Moment hierarchy for a compass–Heisenberg-type model on a six-coordinated tetragonal net, K = (1, 1), J = 0.1

Spins 1/2 with Pauli matrices σ = (X, Y, Z) sit on an infinite six-coordinated tetragonal net. Its 3D cell has four sites (A1 to A4), and A4(1,0,0) is A4 shifted by (1,0,0) cells. Each cell's twelve bonds form two symmetry classes:
class 1, K₁ = 1: x-bonds A1–A4(1,0,0), A1–A4(1,0,−1), A2–A3(0,−1,0), A2–A3(0,−1,−1) (making chains)
class 2, K₂ = 1: y-bonds A1–A2(0,0,−2), A1–A3(0,0,−2), A2–A4(0,0,2), A3–A4(0,0,2); z-bonds A1–A2, A1–A3, A2–A4, A3–A4 (making one-dimensional strands)
H = Σ K σᵞᵢσᵞⱼ + J Σ σᵢ·σⱼ counts each bond once, with J = 0.1. Here γ is the bond's own axis. Bound the ground-state energy per site, e.

Bounds and proved ranges are rounded outwards (lower ends down, upper ends up). Gaps and percentages come from the printed numbers.

Let k₁, k₂ be the means of ⟨σᵞσᵞ⟩ over each class and c₁, c₂ those of ⟨σ·σ⟩ over each class. Then e = k₁ + 2k₂ + 0.1 c₁ + 0.2 c₂. A symmetry that permutes the bonds' axes permutes X, Y and Z with them, by a rotation that includes time reversal if the permutation is odd. One bond is diagonal in Bell states, with levels −1.3, −0.9, 1.1, 1.1. Term by term, e ≥ −3 × 1.3 = −3.9000.

Any state bounds e from above. These repeat a unit along the given cell vectors, perhaps with commuting or disjoint gates on top, so that interval arithmetic can evaluate them on the infinite lattice.
optimized unit | repeated by | e ≤
eight unentangled spins | (1,1,0) (1,−1,−1) (0,0,1) | −1.3 + 10⁻⁶
eight spins with 24 commuting gates exp(−iθSᶻSᶻ), one a bond, in local axes | (1,1,0) (1,−1,−1) (0,0,1) | −1.5692
two 12-site clusters | (1,1,0) (1,−1,−1) (0,0,3) | −1.5474
two 12-site clusters joined by six 4-site gates | (1,1,0) (1,−1,0) (0,0,3) | −1.5864

The matrix ⟨P†Q⟩ over any list of operators is positive semidefinite in every state. A ground state averaged over symmetries keeps its energy, so entries can be equated under translations and 16 point operations, and many vanish or coincide by spin symmetries and time reversal. Optimizing over the remaining entries, or moments, is a semidefinite program, whose dual certificate is verified in interval arithmetic. The list is centred on A1, with 1 included, and reach is the sum of an operator's sites' distances from the centre, in bonds. For example, with A1, A4(1,0,0), A2(0,0,−2), A2 as sites 0 to 3, the matrix's real part includes
P \ Q | X₀ | X₁ | X₂ | iZ₀Y₂ | iZ₀Y₃
X₀ | 1 | k₁ | ⟨X₀X₂⟩ | k₂ | ⟨Y₀Y₃⟩
X₁ | k₁ | 1 | ⟨X₁X₂⟩ | 0 | 0
X₂ | ⟨X₀X₂⟩ | ⟨X₁X₂⟩ | 1 | −⟨Y₀Y₃⟩ | 0
iZ₀Y₂ | k₂ | 0 | −⟨Y₀Y₃⟩ | 1 | ⟨Y₂Y₃⟩
iZ₀Y₃ | ⟨Y₀Y₃⟩ | 0 | 0 | ⟨Y₂Y₃⟩ | 1

rung | operators added (how many) | moments | e ≥ | relative gap to −1.5864 | uncertified k₁, k₂, c₁, c₂ | seconds
1 | X, Y, Z to reach 1 (21); H's own bond strings to reach 1 (18) | 19 | −2.0281 | 28% | −0.55, −0.54, −1.28, −1.32 | <0.1
2 | X, Y, Z to reach 3 (270); H's own bond strings to reach 3 (108) | 1090 | −2.0171 | 27% | −0.51, −0.54, −1.46, −1.35 | 1
3 | other Pauli strings on bonds to reach 1 (36) | 1090 | −1.7500 | 10% | −0.46, −0.47, −1.16, −1.21 | 1
4 | X, Y, Z to reach 4 (591); other Pauli strings on bonds to reach 3 (216) | 2436 | −1.7206 | 8.5% | −0.46, −0.46, −1.04, −1.17 | 11

Starting from rung 3's −1.7500, each group of operators is either dropped or extended by one shell, and the extensions' gains were used to choose rung 4:
operators | e ≥ if dropped | next reach (how many) | moments | e ≥ if extended
X, Y, Z | −2.0281 | 4 (591) | 1446 | −1.7278
H's own bond strings | −1.7500 | not run | – | –
other Pauli strings on bonds | −2.0171 | 3 (216) | 2080 | −1.7292
Dropping X, Y, Z costs most, 0.2781 or 170% of that rung's gap. Of the extensions that were run, that of X, Y, Z gains most, 0.0222 or 14% of that rung's gap.

Rung 4 raises the −3.9000 found by hand to −1.7206, with a separate certificate that isn't printed. So −1.7206 ≤ e ≤ −1.5864, which is 0.2864 to 0.4206 below the unentangled state's −1.3. Diagonalizing 16 sites with periods (1,0,0) (0,1,0) (0,0,4) gives an uncertified −1.6011. Minimizing and maximizing a mean under rung 3 and e ≤ −1.5864 bounds it too.
symmetry-averaged mean | rung 4, uncertified | best trial state | proved range
k₁ | −0.463 | −0.760 | −0.923 to −0.044
k₂ | −0.460 | −0.242 | −0.613 to −0.157
c₁ | −1.044 | −0.816 | not run
c₂ | −1.166 | −1.302 | −1.463 to −0.209

At other values of J, rung 3 and a state with commuting gates, its repeating unit and angles chosen afresh for each row, give these bounds, beside the rung's uncertified means:
J | e ≥ | e ≤ | relative gap | k₁ | k₂ | c₁ | c₂
−0.5 | −1.9023 | −1.7696 | 7.5% | −0.57 | −0.36 | 0.05 | 0.59
−0.3 | −1.6667 | −1.5388 | 8.3% | −0.54 | −0.39 | 0.06 | 0.53
−0.1 | −1.4651 | −1.3243 | 11% | −0.49 | −0.45 | 0.07 | 0.35
0.3 | −2.5018 | −2.2646 | 10% | −0.45 | −0.45 | −1.26 | −1.29
0.5 | −3.2749 | −2.9665 | 10% | −0.45 | −0.44 | −1.28 | −1.30
0.9 | −4.8310 | −4.3765 | 10% | −0.44 | −0.44 | −1.29 | −1.31